²⁹Si in the p1/2–s1/2–d5/2 shell model with a Gaussian force

²⁹Si is modelled as eight protons and nine neutrons outside an inert ¹²C core, in the finite basis of the orbits 0p1/2, 1s1/2 and 0d5/2 at ε = 0, 3.1 and 3.9 MeV. They interact only through the force v exp(−r₁₂²/(0.6 b)²), for oscillator orbitals of length b, with v = −72, −48, 0 and 0 MeV in triplet-even, singlet-even, triplet-odd and singlet-odd states. Bound the ground-state energy E, the lowest of 76 levels.

After allowing for any numerical error, bounds are rounded outwards (lower ones down, upper ones up). Gaps come from the printed numbers.

Diagonal elements of the interaction V, in MeV:
p1/2–p1/2, J = 0, 1: −1.00, −1.79
p1/2–s1/2, J = 0, 1: −1.97, −1.32 (T = 0) and 0, −0.44 (T = 1)
p1/2–d5/2, J = 2, 3: −2.09, −1.46 (T = 0) and −0.01, −0.72 (T = 1)
s1/2–s1/2, J = 0, 1: −1.35, −2.02
s1/2–d5/2, J = 2, 3: −0.57, −1.43 (T = 0) and −0.57, 0 (T = 1)
d5/2–d5/2, J = 0…5: −1.64, −1.37, −0.44, −0.88, −0.22, −1.63
Between J = 0 pairs in p1/2, s1/2, d5/2, V ≈ [−1.00, −0.37, −1.09; −0.37, −1.35, −0.53; −1.09, −0.53, −1.64].

Average over all determinants of protons (p1/2)² (s1/2)² (d5/2)⁴, neutrons (p1/2)² (s1/2)² (d5/2)⁵. Pair counts times means of the unrounded V, isospin 0 then 1, are 3·(−1.79258) + 3·(−1.00117) for p1/2–p1/2, 4·(−1.48045) + 12·(−0.32899) for p1/2–s1/2, 9·(−1.72305) + 27·(−0.42398) for p1/2–d5/2, 3·(−2.01969) + 3·(−1.34646) for s1/2–s1/2, 9·(−1.07307) + 27·(−0.23846) for s1/2–d5/2 and (35/3)·(−1.34352) + (73/3)·(−0.38519) for d5/2–d5/2. With Σε = 47.5, this centroid gives E ≤ −48.94.

H is the sum over 136 pairs of V + (ε₁ + ε₂)/16, whose lowest eigenvalues, with their (J, T), are at least −2.539 (1⁺, 0), −2.447 (0⁺, 1), −1.844 (2⁻, 0), −1.781 (0⁻, 0), −1.513 (1⁺, 0) and −1.473 (3⁺, 0). So E ≥ 136·(−2.539) ≥ −345.31. By Sasaki's bound one pair state holds at most (17 − 1)/2 = 8 pairs, so filling the multiplets gives E ≥ 24·(−2.539) + 24·(−2.447) + 40·(−1.844) + 8·(−1.781) + 24·(−1.513) + 16·(−1.473) ≥ −267.56.

Minimizing ⟨H⟩ over two-body density matrices that obey necessary conditions gives a lower bound. Coupled to good angular momentum, the matrix has 30 entries, with ⟨T²⟩ ≥ 3/4. D, Q and G require ⟨O†O⟩ ≥ 0 for O = aa, a†a† and a†a, and T1 and T2 require ⟨O†O + OO†⟩ ≥ 0 for a†a†a† and a†a†a, in blocks labelled by the rank, parity and isospin of O. Where a row's optimum clearly violates a block not yet imposed, one is named.
conditions | blocks, largest size | E ≥ | gap | violated eigenvalue | time
D | 16, 3 | −336.37 | 12562% | G(1⁺, 0): −13 | 20 ms
DQ | 32, 3 | −52.57 | 60% | G(1⁺, 0): −0.22 | 30 ms
DG | 36, 3 | −55.47 | 188% | Q(3⁺, 0): −0.23 | 40 ms
DQG | 52, 3 | −52.01 | 35% | T2(5/2⁺, 1/2): −0.026 | 50 ms
+T1 | 75, 8 | −52.01 | 35% | T2(5/2⁺, 1/2): −0.026 | 90 ms
+T2 | 102, 24 | −51.84 | 28% | – | 0.2 s
From above, Hartree–Fock (0.2 s) gives −50.22 and diagonalization in the better parity sector (43 states, 30 ms) gives −51.21. So −51.84 ≤ E ≤ −51.21 MeV, with the lower bound from the +T2 row, whose own certificate isn't printed. Gaps to that upper bound are shares of 2.27 MeV, the trial state's gain below the centroid.

In the trial state, the DQG certificate's squares make up its gap of 0.80 MeV (Q 77%, G 23%). Of its 20 G blocks, these matter most. Listed, from unrounded values, are the lowest eigenvalue at the DQ optimum, the MeV lost if the block is dropped, its squares' value in the trial state, and the main transitions in its leading square.
block | eigenvalue | loss | value | transitions
(3⁻, 0) | −0.04 | 0.050 | 0.05 | 97% d5/2→p1/2
(2⁺, 0) | −0.11 | 0.033 | 0.05 | 75% d5/2→s1/2, 25% s1/2→d5/2
(3⁺, 0) | −0.22 | 0.016 | 0.08 | 92% d5/2→d5/2, 6% d5/2→s1/2

The orbits' occupations (uncertified), and the number of pairs in the fullest J = 0 isotriplet, with I the total spin:
optimum | p1/2 | s1/2 | d5/2 | pairs | ⟨I²⟩
DQ | 3.94 | 3.75 | 9.31 | 4.80 | −23.8
DQG | 3.97 | 3.73 | 9.29 | 3.31 | 4.4
+T1 | 3.97 | 3.73 | 9.29 | 3.31 | 4.4
+T2 | 3.98 | 3.83 | 9.20 | 3.22 | 7.9
Hartree–Fock | 4.00 | 3.83 | 9.17 | 3.00 | 16.9
diagonalization | 3.99 | 3.86 | 9.16 | 3.02 | 8.8

With ⟨H⟩ ≤ −51.21 added, the last rung proves that the lowest state has, on average, 3.80 to 4.00 nucleons in p1/2, 2.89 to 4.00 in s1/2 and 8.99 to 10.14 in d5/2.